Handy–Bessis bounds for a superconducting island with Josephson energy −20 cos φ − 0.2 sin 2φ + 1.2 sin 3φ

A superconducting island has H = 4n² + V in units of its charging energy e²/2C, with V = −20 cos φ − 0.2 sin 2φ + 1.2 sin 3φ. The phase φ has period 2π, and n = −i d/dφ counts Cooper pairs, with no cut-off. V has a local minimum of −20.2 at φ ≈ −0.145; a local maximum of 20.4 at φ ≈ 2.97. Bound the lowest level, E₀.

Bounds, including derived ones, are rounded outwards (lower ones down, upper ones up). Widths come from the printed numbers.

The lowest state has no node, so cₜ = ∫ψ cos tφ dφ and sₜ = ∫ψ sin tφ dφ are the moments of a positive measure. For a test function h, (H − E)h = R with
  R = −4h″ + (−20 cos φ − 0.2 sin 2φ + 1.2 sin 3φ − E)h.
At E = E₀, ∫Rψ dφ = 0. Taking h = cos tφ and sin tφ gives
  −10cₜ₊₁ + [4t² − E]cₜ − 10cₜ₋₁ + 0.6sₜ₊₃ − 0.1sₜ₊₂ + 0.1sₜ₋₂ − 0.6sₜ₋₃ = 0
  −0.6cₜ₊₃ + 0.1cₜ₊₂ − 0.1cₜ₋₂ + 0.6cₜ₋₃ − 10sₜ₊₁ + [4t² − E]sₜ − 10sₜ₋₁ = 0
With c₀ = 1, in terms of E, c₁, s₁, c₂, s₂ and c₃,
  s₃ = (5E + 100c₁ + s₂)/6
  c₄ = (−c₁ + 40s₁ − 10Es₁ + 6c₂ − 100s₂ + c₃)/6
  s₄ = (600 + 5E − 140c₁ + 60Ec₁ + 6s₁ + 600c₂ − 35s₂)/36
  c₅ = (−6 − 500E − 9965c₁ − 560s₁ − 10Es₁ + 6c₂ + 760s₂ − 60Es₂ + c₃)/36
  s₅ = (600 + 5E + 3460c₁ + 60Ec₁ − 210s₁ − 5160c₂ + 360Ec₂ − 35s₂ + 3600c₃)/216

Their Toeplitz matrix must be positive. Where that fails, some h has R > 0, which the integral above forbids at E₀. At E = −14.6,
  h = 12 + 13 cos φ − 1.4 sin φ + 5 cos 2φ + cos 3φ − sin 3φ
  h″ = −13 cos φ + 1.4 sin φ − 20 cos 2φ − 9 cos 3φ + 9 sin 3φ
  R = 44.6 − 47.96 cos φ − 24.24 sin φ + 12.16 cos 2φ + 29.4 sin 2φ + 0.46 cos 3φ − 37.5 sin 3φ − 9.16 cos 4φ + 17.3 sin 4φ − 0.1 cos 5φ + 2.9 sin 5φ + 0.6 cos 6φ + 0.6 sin 6φ
R is positive, with minimum 0.29 at φ ≈ −0.0637. As h > 0 too, the local energy E + R/h exceeds E, and E₀ > −14.6 (Barta).
At E = −13.2,
  h = −5 − 10 cos φ + 0.4 sin φ − 3 cos 2φ − cos 3φ + 0.5 sin 3φ
  h″ = 10 cos φ − 0.4 sin φ + 12 cos 2φ + 9 cos 3φ − 4.5 sin 3φ
  R = 34.3 − 42.09 cos φ + 5.98 sin φ + 22.64 cos 2φ − 14 sin 2φ − 19.16 cos 3φ + 19.6 sin 3φ + 9.76 cos 4φ − 10.7 sin 4φ + 0.05 cos 5φ − 1.7 sin 5φ − 0.3 cos 6φ − 0.6 sin 6φ
R is positive, with minimum 1.4 at φ ≈ 0.293. Here h changes sign at φ ≈ −2.03 and 1.92. Kept only where h < 0, so that hR < 0, the test function is a trial state of energy below E, so E₀ < −13.2.
The table has the best bounds found as more moments are used, each with an exactly checked h. Diagonalization guides the search for E. The interval's width is relative to the first excitation energy, E₁ − E₀ ≈ 11.6.

moments up to | matrix size | E₀ | width | seconds
harmonic 4 | 5 | [−18.4, 0.1] | 1.6 | 0.02
harmonic 6 | 7 | [−14.45, −13.4] | 0.091 | 0.02
harmonic 8 | 9 | [−13.981, −13.930] | 0.0044 | 0.04
harmonic 10 | 11 | [−13.9569, −13.9554] | 1.3×10⁻⁴ | 0.05
harmonic 12 | 13 | [−13.956186, −13.956159] | 2.3×10⁻⁶ | 0.08
harmonic 14 | 15 | [−13.9561730, −13.9561725] | 4.3×10⁻⁸ | 0.1

E₀ is concave in the coefficient of sin 2φ in V, with slope ⟨sin 2φ⟩. The same method gives E₀ ≥ −13.953686 at −0.26 and E₀ ≥ −13.958893 at −0.14. The chords to E₀ ≤ −13.9561725 at −0.2 put ⟨sin 2φ⟩ in [−0.0454, −0.0414], and diagonalization gives −0.0434.

Let E* be the lowest level for V = −20 cos φ − 0.2 sin 2φ + 0.6 sin 3φ. With test functions h,
  R = −4h″ + (−20 cos φ − 0.2 sin 2φ + 0.6 sin 3φ − E)h
  −10cₜ₊₁ + [4t² − E]cₜ − 10cₜ₋₁ + 0.3sₜ₊₃ − 0.1sₜ₊₂ + 0.1sₜ₋₂ − 0.3sₜ₋₃ = 0
  −0.3cₜ₊₃ + 0.1cₜ₊₂ − 0.1cₜ₋₂ + 0.3cₜ₋₃ − 10sₜ₊₁ + [4t² − E]sₜ − 10sₜ₋₁ = 0
  s₃ = (5E + 100c₁ + s₂)/3
  c₄ = (−c₁ + 40s₁ − 10Es₁ + 3c₂ − 100s₂ + c₃)/3
  s₄ = (300 + 5E − 20c₁ + 30Ec₁ + 3s₁ + 300c₂ − 8s₂)/9
At E = −14.4,
  h = 9.5 + 11 cos φ − 0.4 sin φ + 4 cos 2φ + cos 3φ − 0.4 sin 3φ
  h″ = −11 cos φ + 0.4 sin φ − 16 cos 2φ − 9 cos 3φ + 3.6 sin 3φ
  R = 26.68 − 27.52 cos φ − 7.16 sin φ + 1.48 cos 2φ + 9.4 sin 2φ + 10.36 cos 3φ − 15.56 sin 3φ − 9.88 cos 4φ + 6.9 sin 4φ − 0.04 cos 5φ + 1.1 sin 5φ + 0.12 cos 6φ + 0.3 sin 6φ
R is positive, with minimum 1.2 at φ ≈ 0.00169. Also h > 0, so E* > −14.4.
At E = −13.5,
  h = −5.6 − 11 cos φ − 3 cos 2φ − cos 3φ + 0.2 sin 3φ
  h″ = 11 cos φ + 12 cos 2φ + 9 cos 3φ − 1.8 sin 3φ
  R = 34.46 − 50.52 cos φ + 0.1 sin φ + 31.5 cos 2φ − 4.18 sin 2φ − 19.5 cos 3φ + 7.64 sin 3φ + 10 cos 4φ − 5 sin 4φ + 0.02 cos 5φ − 0.8 sin 5φ − 0.06 cos 6φ − 0.3 sin 6φ
R is positive, with minimum 0.15 at φ ≈ −0.728. Here h changes sign at φ ≈ −1.99 and 2.01, so E* < −13.5.
Moments up to harmonic 14 put E* in [−13.9399326, −13.9399325], and E* − E₀ in [0.0162399, 0.0162405].